3-state Potts model on the triangular lattice, with J₁, J₂, J₃, J₄ and J₆

The infinite triangular lattice consists of the integer points (x, y), with metric R² = x² + xy + y². Each site has one of 3 colours s, and H = Σ J δ(sᵢ, sⱼ), counting each pair once, with couplings labelled by symmetry class.

class | R² | example | pairs per site
1 | 1 | (0,0) to (1,0) | 3
2 | 3 | (0,0) to (1,1) | 3
3 | 4 | (0,0) to (2,0) | 3
4 | 7 | (0,0) to (2,1) | 6
6 | 12 | (0,0) to (2,2) | 3

Bound the ground-state energy per site, E₀, for (J₁, J₂, J₃, J₄, J₆) = (10, 10, 3, −9, 10), (12, 13, 13, 4, −12) and (−5, −1, 3, 1, 1).

With spatial averages P = ⟨δ(sᵢ, sⱼ)⟩, the energy per site is E = 3J₁P₁ + 3J₂P₂ + 3J₃P₃ + 6J₄P₄ + 3J₆P₆. An inequality that holds in every state of a small cluster can be averaged over all the cluster's symmetry images. That makes it a linear constraint on these moments in any configuration, periodic or not. Below, a, b, c, … are the values on a cluster's sites, in order, and brackets give the classes of their pairs. Each step adds a constraint that the last optimum violates, and minimizes E again. The steps were picked from a wider search, with the final certificate known.

For (10, 10, 3, −9, 10), E = 30P₁ + 30P₂ + 9P₃ − 54P₄ + 30P₆. Term by term, E ≥ −54 at the moments (P₁, P₂, P₃, P₄, P₆) = (0, 0, 0, 1, 0).
On the triangle a (1,−2), b (3,0), c (0,1) [ac, bc in class 4; ab in 6], weights 1, 1, −1 give ⟨Σ N²⟩ = 3 − 4P₄ + 2P₆ ≥ 1, or L₁ = 1 − 2P₄ + P₆ ≥ 0. Here N is the total weight of the sites of one colour, and 3 integers with a given sum have the least Σ N² when as equal as possible. It was −1 at the last optimum; now linear programming gives E ≥ −27 at (0, 0, 0, 1/2, 0).
On the centred triangle a (1,−1), b (−1,0), c (0,0), d (0,1) [ac, bc, cd in 1; ab, ad, bd in 2], unit weights give ⟨Σ N²⟩ = 4 + 6P₁ + 6P₂ ≥ 4+1+1, or L₂ = −1 + 3P₁ + 3P₂ ≥ 0. It was −1; now E ≥ −17 at (0, 1/3, 0, 1/2, 0).
On the centred triangle a (2,−2), b (−2,0), c (0,0), d (0,2) [ac, bc, cd in 3; ab, ad, bd in 6], unit weights give ⟨Σ N²⟩ = 4 + 6P₃ + 6P₆ ≥ 4+1+1, or L₃ = −1 + 3P₃ + 3P₆ ≥ 0. It was −1; now E ≥ −16 at (0, 1/3, 0, 2/3, 1/3).
On (0,0), (2,1), (1,2) [bc in 1; ab, ac in 4], weights −1, 1, 1 give ⟨Σ N²⟩ = 3 + 2P₁ − 4P₄ ≥ 1, or L₄ = 1 + P₁ − 2P₄ ≥ 0. It was −1/3, but (1/3, 0, 0, 2/3, 1/3) still reaches −16.
On a (1,−1), b (0,0), c (2,0), d (0,1) [ab, bd in 1; ac, ad, cd in 2; bc in 3], unit weights give ⟨Σ N²⟩ = 4 + 4P₁ + 6P₂ + 2P₃ ≥ 4+1+1, or L₅ = −1 + 2P₁ + 3P₂ + P₃ ≥ 0. It was −1/3; now E ≥ −15 at (1/6, 1/6, 1/6, 7/12, 1/6).
On the centred hexagon a (1,0), b (2,0), c (0,1), d (1,1), e (2,1), f (0,2), g (1,2) [ab, ac, ad, bd, be, cd, cf, de, df, dg, eg, fg in 1; ae, af, bc, bg, cg, ef in 2; ag, bf, ce in 3], unit weights give ⟨Σ N²⟩ = 7 + 24P₁ + 12P₂ + 6P₃ ≥ 9+4+4, or L₆ = −5 + 12P₁ + 6P₂ + 3P₃ ≥ 0. It was −3/2; now E ≥ −14 at (1/3, 0, 1/3, 1/2, 0).
On a (3,−2), b (−1,0), c (0,0), d (1,1), e (1,2) [bc, de in 1; cd in 2; ac, ad, bd, ce in 4; ab, ae, be in 6], weights 1, 1, −1, −1, 1 give ⟨Σ N²⟩ = 5 − 4P₁ + 2P₂ − 8P₄ + 6P₆ ≥ 1, or L₇ = 2 − 2P₁ + P₂ − 4P₄ + 3P₆ ≥ 0. It was −2/3; now E ≥ −21/2 at (1/6, 1/6, 2/3, 7/12, 1/6).
On a (1,0), b (3,0), c (0,1), d (0,2), e (2,2) [ac, cd in 1; ad, be in 2; ab, de in 3; ae, bc, bd, ce in 4], weights 1, −1, 1, 1, −1 give ⟨Σ N²⟩ = 5 + 4P₁ + 4P₂ − 4P₃ − 8P₄ ≥ 1, or L₈ = 1 + P₁ + P₂ − P₃ − 2P₄ ≥ 0. It was −1/2; now E ≥ −69/7 at (5/21, 5/21, 5/21, 13/21, 5/21).
The certificate is E + 69/7 = (39/7)L₁ + (27/7)L₄ + (24/7)L₆ + (57/7)L₇ + (9/7)L₈, in which no term is negative. From above, a search of periodic cells suggests colour 1 where 2x − y ≡ 0, 2 mod 7; colour 2 for 1, 3; otherwise colour 3 (7-site √7×√7 cell). Per cell 5 of 21, 5 of 21, 5 of 21, 26 of 42 and 5 of 21 pairs are alike, which matches the optimum, so E₀ = −69/7.
Relative to the ordering energy (a uniformly random configuration’s energy minus this one’s), 15 + 69/7 = 174/7, the gap went 178%, 69%, 29%, 25%, 25%, 21%, 17%, 2.6%, 0, and dropping one constraint reopens it to 2.3% (L₁), 2.6% (L₄), 21% (L₆), 17% (L₇) or 2.6% (L₈). For general couplings the multipliers are (27J₁ − 36J₂ − 36J₃ + 27J₄ + 48J₆)/7 on L₁, (9J₂ + 30J₃ − 12J₁ − 33J₄ − 33J₆)/7 on L₄, (J₁ + J₂ + J₃ + J₄ + J₆)/7 on L₆, (12J₂ + 12J₃ − 9J₁ − 9J₄ − 9J₆)/7 on L₇ and (3J₁ + 3J₂ − 18J₃ + 3J₄ + 3J₆)/7 on L₈. Varying J₆ alone, the proof holds for 147/16 ≤ J₆ ≤ 119/11.

For (12, 13, 13, 4, −12), E = 36P₁ + 39P₂ + 39P₃ + 24P₄ − 36P₆. With L₁ to L₈, E ≥ −77/4 at (3/8, 1/12, 0, 0, 1).
On a (0,0), b (2,0), c (2,1), d (0,2) [bc in 1; cd in 2; ab, ad, bd in 3; ac in 4], unit weights give ⟨Σ N²⟩ = 4 + 2P₁ + 2P₂ + 6P₃ + 2P₄ ≥ 4+1+1, or L₉ = −1 + P₁ + P₂ + 3P₃ + P₄ ≥ 0. It was −13/24; now E ≥ −99/7 at (22/63, 2/63, 13/63, 0, 1).
On (0,0), (1,0), (2,2) [ab in 1; bc in 4; ac in 6], weights −1, 1, 1 give ⟨Σ N²⟩ = 3 − 2P₁ + 2P₄ − 2P₆ ≥ 1, or L₁₀ = 1 − P₁ + P₄ − P₆ ≥ 0. It was −22/63; now E ≥ −44/5 at (11/30, 1/15, 1/15, 11/30, 1).
On a (2,−1), b (0,0), c (1,0), d (2,0), e (0,1), f (2,1), g (0,2), k (1,2) [ac, ad, bc, be, cd, ce, df, eg, fk, gk in 1; ab, cf, cg, de, dk, ek, fg in 2; ae, af, bd, bg, ck, dg, ef in 3; ag, ak, bf, bk in 4], unit weights give ⟨Σ N²⟩ = 8 + 20P₁ + 14P₂ + 14P₃ + 8P₄ ≥ 9+9+4, or L₁₁ = −7 + 10P₁ + 7P₂ + 7P₃ + 4P₄ ≥ 0. It was −14/15; now E ≥ −6 at (1/2, 0, 0, 1/2, 1).
On a (0,−1), b (0,0), c (1,0), d (2,0), e (−1,1) [ab, bc, be, cd in 1; ac, ae, ce in 2; bd in 3; ad, de in 4], weights 1, −1, 1, −1, 1 give ⟨Σ N²⟩ = 5 − 8P₁ + 6P₂ + 2P₃ − 4P₄ ≥ 1, or L₁₂ = 2 − 4P₁ + 3P₂ + P₃ − 2P₄ ≥ 0. It was −1; now E ≥ −9/2 at (5/12, 1/6, 0, 5/12, 1).
The certificate is E + 9/2 = (51/7)L₁₀ + (69/14)L₁₁ + (3/2)L₁₂ + 3P₃ + (201/7)(1 − P₆). Take colour 1 at (0,0), (2,1), (1,2), (1,3); colour 2 at (3,0), (3,1), (0,2), (0,3); otherwise colour 3, with periods (2,2), (−2,4) (12-site 2√3×2√3 cell). Per cell 15 of 36, 6 of 36, 0 of 36, 30 of 72 and 36 of 36 pairs are alike, which matches the optimum, so E₀ = −9/2.
Relative to the ordering energy, 34 + 9/2 = 77/2, the gap went 38%, 25%, 11%, 3.9%, 0, and dropping one constraint reopens it to 9.9% (L₁₀), 11% (L₁₁) or 3.9% (L₁₂). The simpler choice of colour 1 where x − y ≡ 0 mod 3; colour 2 for 2; otherwise colour 3 (3-site √3×√3 cell) has moments (0, 1, 0, 0, 1), so the certificate's nonzero term is L₁₂ = 5, and it lies (3/2)·5 = 15/2 above the lower bound.

For (−5, −1, 3, 1, 1), E = −15P₁ − 3P₂ + 9P₃ + 6P₄ + 3P₆. With L₁ to L₁₂, E ≥ −15 at (1, 1, 0, 1/3, 1/3).
On (0,0), (1,0), (2,0) [ab, bc in 1; ac in 3], weights 1, −1, 1 give ⟨Σ N²⟩ = 3 − 4P₁ + 2P₃ ≥ 1, or L₁₃ = 1 − 2P₁ + P₃ ≥ 0. It was −1; now E ≥ −10 at (2/3, 1, 1/3, 0, 0).
On (0,0), (1,1), (2,2) [ab, bc in 2; ac in 6], weights 1, −1, 1 give ⟨Σ N²⟩ = 3 − 4P₂ + 2P₆ ≥ 1, or L₁₄ = 1 − 2P₂ + P₆ ≥ 0. It was −1; now E ≥ −17/2 at (2/3, 1/2, 1/3, 0, 0).
On a (2,−2), b (0,0), c (3,0), d (0,2) [ab, bd in 3; ac, cd in 4; bc in a further class 5, with R² = 9; ad in 6], unit weights give ⟨Σ N²⟩ = 4 + 4P₃ + 4P₄ + 2P₆ + 2P₅ ≥ 4+1+1, or −1 + 2P₃ + 2P₄ + P₆ + P₅ ≥ 0. On a (1,−1), b (0,0), c (2,0), d (3,0), e (0,1) [ab, be, cd in 1; ac, ae, ce in 2; bc in 3; ad, de in 4; bd in 5], weights 1, −1, −1, 1, 1 give ⟨Σ N²⟩ = 5 − 6P₁ − 2P₂ + 2P₃ + 4P₄ − 2P₅ ≥ 1, or 2 − 3P₁ − P₂ + P₃ + 2P₄ − P₅ ≥ 0. Adding these two cancels P₅ and leaves L₁₅ = 1 − 3P₁ − P₂ + 3P₃ + 4P₄ + P₆ ≥ 0. It was −1/2; now E ≥ −8 at (5/6, 1/2, 2/3, 0, 0).
On a (2,−1), b (1,0), c (2,0), d (−1,1), e (1,1), f (3,1), g (0,2), k (1,2), l (0,3), with [ab] for δ(a, b), add these lines, whose means follow the arrows:
  −5([be] + [ce] + [eg] + [ek]) → −20P₁
  [bg] + [ck] − ([bd] + [cf] + [dg] + [fk]) − 4([ae] + [el]) → −10P₂
  −6([de] + [ef]) → −12P₃
  5([bf] + [cd] + [dk] + [fg]) + 4([ad] + [af] + [ag] + [ak] + [bl] + [cl] + [dl] + [fl]) → 52P₄
  4[al] → 4P₆
Over 3⁹ states the least sum is −14, so L₁₆ = 7 − 10P₁ − 5P₂ − 6P₃ + 26P₄ + 2P₆ ≥ 0. It was −47/6; now E ≥ −1043/136 at (87/136, 215/408, 19/68, 113/816, 11/204).
On a cluster of 12 sites, optimized weights (not listed), checked on all 3¹² states, give L₁₇ = 75 − 111P₁ − 74P₂ + 56P₃ + 80P₄ ≥ 0. It was −3377/408; now E ≥ −26437/3567 at (2257/3567, 4025/10701, 947/3567, 1097/10701, 242/3567).
The certificate is E + 26437/3567 = (3167/3567)L₃ + (5978/1189)L₁₃ + (114/1189)L₁₅ + (143/1189)L₁₆ + (37/1189)L₁₇. Take colour 1 where 11x − y ≡ 0, 1, 2, 3, 6, 7, 8, 12, 13, 14, 18, 19, 44, 45, 49, 50, 51, 55, 56, 57 mod 60; colour 2 for 4, 5, 9, 10, 11, 15, 16, 17, 20, 21, 22, 23, 26, 27, 28, 32, 33, 34, 38, 39; otherwise colour 3 (60-site cell). Per cell 114 of 180, 66 of 180, 48 of 180, 42 of 360 and 12 of 180 pairs are alike, and the moments are (19/30, 11/30, 4/15, 7/60, 1/15), so −26437/3567 ≤ E₀ ≤ −73/10. The gap, (114/1189)·(1/15) + (143/1189)·(2/5) + (37/1189)·(11/6) = 3979/35670, comes from L₁₅ = 1/15, L₁₆ = 2/5 and L₁₇ = 11/6. The search did not close it.
Relative to the ordering energy, 73/10, the gap went 105%, 37%, 16%, 9.6%, 5.1%, 1.5%, and dropping one constraint widens it to 3.6% (L₃), 12% (L₁₃), 2.0% (L₁₅), 3.4% (L₁₆) or 5.1% (L₁₇). The simpler choice of colour 1 at (−1,−1), (0,−1), (1,−1), (−1,0), (0,0), (1,0), (4,0), (−1,1), (0,1), (4,1), (−1,2), (4,2); colour 2 at (2,−1), (3,−1), (4,−1), (2,0), (3,0), (−1,3), (3,3), (4,3), (−1,4), (2,4), (3,4), (4,4); otherwise colour 3, with periods (6,0), (0,6) (36-site 6×6 cell) has moments (2/3, 5/12, 1/3, 1/6, 0), so the certificate's nonzero terms are L₁₅ = 1/4, L₁₆ = 7/12 and L₁₇ = 13/6, and it lies (114/1189)·(1/4) + (143/1189)·(7/12) + (37/1189)·(13/6) = 2305/14268 above the lower bound.

The searches whose results were kept took 3 s.